Ground state of a quantum tree with six Dirichlet ends

The wires are AB, BC, BE, CD, DF, DG, EH, FI, HJ, IK, KL, KM, BO, CO, EO, FO, HO, IO of length 1. On each, the Hamiltonian is −d²/dx². At an end marked O, ψ = 0. At the vertices A to M, ψ is continuous and its outgoing slopes add up to zero. Bound the lowest level λ₁.

Bounds are rounded outwards (lower ones down, upper ones up), and the tabulated energies are rounded up. Gaps come from the printed bounds.

The total length is 18, and cutting AB, DG, HJ, IK, KL or KM would isolate a part from O, so rearrangement onto an interval with one free end gives λ₁ ≥ π²/1296 ≥ 0.00761.

The torsion function w solves −w″ = 1. Its vertex values, named after the vertices, obey Σ(own − neighbour's)/ℓ = Σℓ/2, summed over a vertex's wires, of lengths ℓ:

2A − 2B = 1
−A + 4B − C − E = 2
−2B + 6C − 2D = 3
−2C + 6D − 2F − 2G = 3
−2B + 6E − 2H = 3
−2D + 6F − 2I = 3
−2D + 2G = 1
−2E + 6H − 2J = 3
−2F + 6I − 2K = 3
−2H + 2J = 1
−2I + 6K − 2L − 2M = 3
−2K + 2L = 1
−2K + 2M = 1

So (A, B, C, D, E, F, G, H, I, J, K, L, M) = (1162, 955, 1034, 1526, 796, 1190, 1733, 812, 1423, 1019, 2458, 2665, 2665)/414.

wire | ℓ | w, with x from the first end | maximum | ∫w | ∫w²
AB | 1 | 581/207 − x²/2 | 2.807 at A | 2.6401 | 6.99
BC | 1 | 955/414 + 143x/207 − x²/2 | 2.545 at x = 143/207 | 2.4855 | 6.18
BE | 1 | 955/414 + 8x/69 − x²/2 | 2.313 at x = 8/69 | 2.1981 | 4.85
CD | 1 | 517/207 + 233x/138 − x²/2 | 3.686 at D | 3.1751 | 10.20
DF | 1 | 763/207 − 43x/138 − x²/2 | 3.686 at D | 3.3635 | 11.37
DG | 1 | 763/207 + x − x²/2 | 4.186 at G | 4.0193 | 16.18
EH | 1 | 398/207 + 223x/414 − x²/2 | 2.068 at x = 223/414 | 2.0254 | 4.10
FI | 1 | 595/207 + 220x/207 − x²/2 | 3.437 at I | 149/46 | 10.52
HJ | 1 | 406/207 + x − x²/2 | 2.461 at J | 2.2947 | 5.29
IK | 1 | 1423/414 + 3x − x²/2 | 5.937 at K | 4.7705 | 23.28
KL | 1 | 1229/207 + x − x²/2 | 6.437 at L | 6.2705 | 39.34
KM | 1 | 1229/207 + x − x²/2 | 6.437 at M | 6.2705 | 39.34
BO | 1 | 955/414 − 374x/207 − x²/2 | 2.307 at B | 1.2367 | 1.97
CO | 1 | 517/207 − 827x/414 − x²/2 | 2.498 at C | 1.3321 | 2.30
EO | 1 | 398/207 − 589x/414 − x²/2 | 1.923 at E | 1.0447 | 1.40
FO | 1 | 595/207 − 983x/414 − x²/2 | 2.874 at F | 1.5205 | 3.00
HO | 1 | 406/207 − 605x/414 − x²/2 | 1.961 at H | 1.0640 | 1.45
IO | 1 | 1423/414 − 608x/207 − x²/2 | 3.437 at I | 1.8019 | 4.23

For a positive function, the least value of −w″/w is a lower bound (Barta), so λ₁ ≥ 1/max w ≥ 0.1553. As a trial state, w gives λ₁ ≤ ∫w/∫w² ≈ 50.75/192.0, at most 0.2644.

Grounding one more vertex (ψ = 0 there) gives a lowest level of at most λ₂. The new torsion function peaks at 6.391 for A, 120/19 for B, 49/8 for C, 57/10 for D, 6.398 for E, 5 for F, 6.060 for G, 6.422 for H, 3.294 for I, 6.430 for J, 3.589 for K, 3.784 for L and 3.784 for M. With I grounded it has A = 701/262, B = 285/131, C = 565/262, D = 366/131, E = 245/131, F = 375/262, G = 863/262, H = 507/262, J = 319/131, K = 5/2, L = 3, M = 3 and peaks at G, so Barta gives λ₂ ≥ 0.303.

With more digits, the energy of w is 50.752/192.00 ≈ 0.26433, and its variance is 18/192.00 − 0.26433² ≈ 0.02388. Temple's bound is 0.26433 − 0.02388/(0.303 − 0.26433), which leaves nothing. Each further step solves −v″ = w and replaces w by v. The table gives its energy and variance, and Temple's bound both with λ₂ ≥ 0.303 and with λ₂ ≥ 0.438, which an exact count of levels proves.

step | upper | variance | lower, with 0.303 | with 0.438 | smaller gap/upper | time so far
1 | 0.2644 | 0.02388 | no bound | 0.1268 | 52% | <1 ms
2 | 0.2209 | 0.00320 | 0.1819 | 0.2061 | 6.7% | 3 ms
3 | 0.21041 | 0.000709 | 0.2027 | 0.2072 | 1.5% | 6 ms
4 | 0.208071 | 0.000155 | 0.20643 | 0.20739 | 0.33% | 8 ms

With the bound on λ₂ at 2.11 times the last energy, this converges slowly. On a wire of length ℓ, a solution of energy k² is fixed by its end values, which allows an exact count. The number of levels below k² is Σ⌊kℓ/π⌋ plus the number of negative Gaussian pivots of the vertex matrix with diagonal Σ cot kℓ and off-diagonals −1/sin kℓ.

Here every kℓ is below π, so only the pivots count.

k | pivots, A to M | count
0.4554 | 2.04, 5.64, 5.21, 5.13, 5.02, 5.11, 0.828, 5.08, 4.87, 1.02, 5.06, 1.02, 0.00012 | 0
0.4555 | 2.04, 5.63, 5.21, 5.13, 5.01, 5.11, 0.827, 5.08, 4.87, 1.02, 5.06, 1.02, −0.00041 | 1

The count alone gives 0.207389 ≤ λ₁ ≤ 0.207481. The iteration's best lower bound is sharper, so in all 0.20739 ≤ λ₁ ≤ 0.207481.